Adding strictly correlated electrons to 7 sites of a square lattice

A finite lattice model has any number of electrons, at most one per site. The sites are A (0,0), B (1,0), C (0,1), D (4,0), E (4,1), F (5,1), G (6,1):

  A B     D
  C       E F G

The gate-screened pair energy 100(1/r − 1/√(r² + 9)) is rounded to w = 68, 41, 22, 18, 10, 9, 5, 5, 3, 3, 2, 2 at squared distances r² = 1, 2, 4, 5, 9, 10, 16, 17, 25, 26, 36, 37. For 0 ≤ x ≤ 0.9 the mean occupations are ρ = A 0.3, B 0.5, C x, D 0.6, E 0.6, F 0.1 + x, G x. A plan is a mixture of configurations (lists of occupied sites) with these means, and V(x) is the least mean repulsion of any plan.

The pair energies are
   B  C  D  E  F  G
A 68 68  5  5  3  2
B    41 10  9  5  3
C        5  5  3  2
D          68 41 18
E             68 22
F                68

Lower bounds. For a potential u on the sites, let c be the least of repulsion minus summed u over the 128 configurations. Averaging over a plan gives V(x) ≥ c + Σ u_i ρ_i(x), a line of slope u_C + u_F + u_G. Each u below is optimal at the stated x, and a configuration that attains c is in brackets.
1. At x = 0, u = (10, 15, 10, 74, 73, 44, 20) has c = 78 − 157 = −79 (ADE) and Σuρ = 103.1 + 74x, so V ≥ 24.1 + 74x.
2. At x = 0.9, u = (78, 59, 78, 133, 163, 180, 110) has c = 215 − 579 = −364 (ACDFG) and Σuρ = 248.5 + 368x, so V ≥ −115.5 + 368x.
3. Lines 1 and 2 cross at x ≈ 0.47, where u = (49, 56, 49, 94, 120, 137, 88) has c = 120 − 351 = −231 (ADEG) and Σuρ = 184.8 + 274x, so V ≥ −46.2 + 274x.
4. Lines 1 and 3 cross at x ≈ 0.35, where u = (48, 55, 48, 93, 119, 90, 42) has c = 120 − 302 = −182 (ADEG) and Σuρ = 178.1 + 180x, so V ≥ −3.9 + 180x.
5. Lines 2 and 3 cross at x ≈ 0.74, where u = (78, 59, 78, 118, 148, 165, 95) has c = 215 − 534 = −319 (ACDFG) and Σuρ = 229 + 338x, so V ≥ −90 + 338x.
6. Lines 1 and 4 cross at x ≈ 0.26, where u = (46, 53, 46, 76, 79, 50, 25) has c = 78 − 201 = −123 (ADE) and Σuρ = 138.3 + 121x, so V ≥ 15.3 + 121x.
7. Lines 3 and 5 cross at x ≈ 0.68, where u = (51, 59, 51, 97, 127, 144, 95) has c = 120 − 370 = −250 (ADEG) and Σuρ = 193.6 + 290x, so V ≥ −56.4 + 290x.
8. Lines 1 and 6 cross at x ≈ 0.19, where u = (10, 16, 10, 75, 78, 49, 25) has c = 78 − 163 = −85 (ADE) and Σuρ = 107.7 + 84x, so V ≥ 22.7 + 84x.
9. Lines 4 and 6 cross at x ≈ 0.33, where u = (48, 55, 48, 78, 104, 75, 27) has c = 78 − 230 = −152 (ADE) and Σuρ = 158.6 + 150x, so V ≥ 6.6 + 150x.
10. Lines 3 and 7 cross at x ≈ 0.64, where u = (51, 59, 51, 97, 123, 140, 91) has c = 120 − 362 = −242 (ADEG) and Σuρ = 190.8 + 282x, so V ≥ −51.2 + 282x.
11. Lines 1 and 8 cross at x = 0.14, where u = (10, 16, 10, 75, 74, 45, 21) has c = 78 − 159 = −81 (ADE) and Σuρ = 104.9 + 76x, so V ≥ 23.9 + 76x.
12. Lines 3 and 10 cross at x ≈ 0.63, where u = (49, 57, 49, 95, 121, 138, 89) has c = 120 − 354 = −234 (ADEG) and Σuρ = 186.6 + 276x, so V ≥ −47.4 + 276x.

Upper bounds. At both ends, and wherever the highest line changes, a plan attains it:
x = 0: 0.4 BE + 0.2 AD + 0.2 DE + 0.1 ADF + 0.1 BD costs 0.4·9 + 0.2·5 + 0.2·68 + 0.1·49 + 0.1·10 = 24.1.
Lines 1 and 11, x = 0.2/2 = 0.1: 0.4 BE + 0.2 ADF + 0.1 ADE + 0.1 BD + 0.1 CDG + 0.1 DE costs 0.4·9 + 0.2·49 + 0.1·78 + 0.1·10 + 0.1·25 + 0.1·68 = 31.5.
Lines 11 and 8, x = 1.2/8 = 0.15: 0.4 BE + 0.25 ADF + 0.1 BDG + 0.1 CDE + 0.05 ADE + 0.05 CDG + 0.05 DE costs 0.4·9 + 0.25·49 + 0.1·31 + 0.1·78 + 0.05·78 + 0.05·25 + 0.05·68 = 35.3.
Lines 8 and 6, x = 7.4/37 = 0.2: 0.3 ADF + 0.3 BE + 0.2 CDE + 0.1 BDG + 0.1 BEG costs 0.3·49 + 0.3·9 + 0.2·78 + 0.1·31 + 0.1·34 = 39.5.
Lines 6 and 9, x = 8.7/29 = 0.3: 0.3 ADF + 0.3 BEG + 0.2 CDE + 0.1 BCE + 0.1 BDF costs 0.3·49 + 0.3·34 + 0.2·78 + 0.1·55 + 0.1·56 = 51.6.
Lines 9 and 4, x = 10.5/30 = 0.35: 0.3 ADF + 0.2 BEG + 0.2 CDE + 0.15 BCEG + 0.1 BDF + 0.05 BEF costs 0.3·49 + 0.2·34 + 0.2·78 + 0.15·82 + 0.1·56 + 0.05·82 = 59.1.
Lines 4 and 3, x = 42.3/94 = 0.45: 0.25 BCEG + 0.2 ADEG + 0.2 CDF + 0.15 BEF + 0.1 ADF + 0.1 BDF costs 0.25·82 + 0.2·120 + 0.2·49 + 0.15·82 + 0.1·49 + 0.1·56 = 77.1.
Lines 3 and 12, x = 1.2/2 = 0.6: 0.2 ADEG + 0.2 BCEF + 0.2 CDFG + 0.1 ADFG + 0.1 BCDF + 0.1 BCEG + 0.1 BEF costs 0.2·120 + 0.2·131 + 0.2·137 + 0.1·137 + 0.1·105 + 0.1·82 + 0.1·82 = 118.2.
Lines 12 and 10, x = 3.8/6 = 19/30: 1/3 BCEF + 0.2 ADEG + 0.2 CDFG + 0.1 ADFG + 1/15 BCEG + 1/15 BDFG + 1/30 BCDF costs (1/3)·131 + 0.2·120 + 0.2·137 + 0.1·137 + (1/15)·82 + (1/15)·145 + (1/30)·105 = 127.4.
Lines 10 and 7, x = 5.2/8 = 0.65: 0.35 BCEF + 0.2 ADEG + 0.2 CDFG + 0.1 ADFG + 0.05 BCDFG + 0.05 BCEG + 0.05 BDFG costs 0.35·131 + 0.2·120 + 0.2·137 + 0.1·137 + 0.05·196 + 0.05·82 + 0.05·145 = 132.1.
Lines 7 and 5, x = 33.6/48 = 0.7: 0.3 BCEF + 0.2 ADEG + 0.2 CDFG + 0.1 ADFG + 0.1 BCDFG + 0.1 BCEFG costs 0.3·131 + 0.2·120 + 0.2·137 + 0.1·137 + 0.1·196 + 0.1·226 = 146.6.
Lines 5 and 2, x = 25.5/30 = 0.85: 0.4 BCEFG + 0.15 ACDFG + 0.15 CDFG + 0.1 ADEF + 0.1 BCDFG + 0.05 ADEG + 0.05 CDEF costs 0.4·226 + 0.15·215 + 0.15·137 + 0.1·190 + 0.1·196 + 0.05·120 + 0.05·190 = 197.3.
x = 0.9: 0.4 BCEFG + 0.2 ACDFG + 0.1 ADEF + 0.1 BCDFG + 0.1 CDEFG + 0.1 CDFG costs 0.4·226 + 0.2·215 + 0.1·190 + 0.1·196 + 0.1·300 + 0.1·137 = 215.7.
Mixing neighbouring plans attains it in between, so V is exact throughout. Its greatest sag below its end-to-end chord is 42.8, and relative to that the largest gap was 58% with 2 lines, 22% with 3, 8.4% with 4 or 5, 1.8% with 6, 1.7% with 7 or 8, 0.23% with 9, 0.19% with 10 and 0.12% with 11.

At a kink two potentials are optimal, so their difference stops a combination of counts n from fluctuating:
x | slope | in every optimal plan
0.1 | 74 → 76 | n(BDEFG) = 2
0.15 | 76 → 84 | n(EFG) = 1
0.2 | 84 → 121 | 37n(B) + 36n(AC) + n(DEF) = 38, and also n(ABC) = 1
0.3 | 121 → 150 | 25n(EF) + 2n(ABCDG) = 29
0.35 | 150 → 180 | n(DEFG) = 2
0.45 | 180 → 274 | 47n(F) + 46n(G) + n(ABCDE) = 49, and also n(FG) = 1
0.6 | 274 → 276 | n(BDEFG) = 3
19/30 | 276 → 282 | n(ABCDEFG) = 4
0.65 | 282 → 290 | n(EFG) = 2
0.7 | 290 → 338 | 9n(AC) + 7n(DEF) = 23
0.85 | 338 → 368 | n(DEFG) = 3
For any bias b between 180 and 274, V(x) − bx is least at x = 0.45. Of the slope's overall rise of 294, the kinks where the total number is sharp carry 29 at x = 0.3 (three electrons) and 6 at x = 19/30 (four electrons).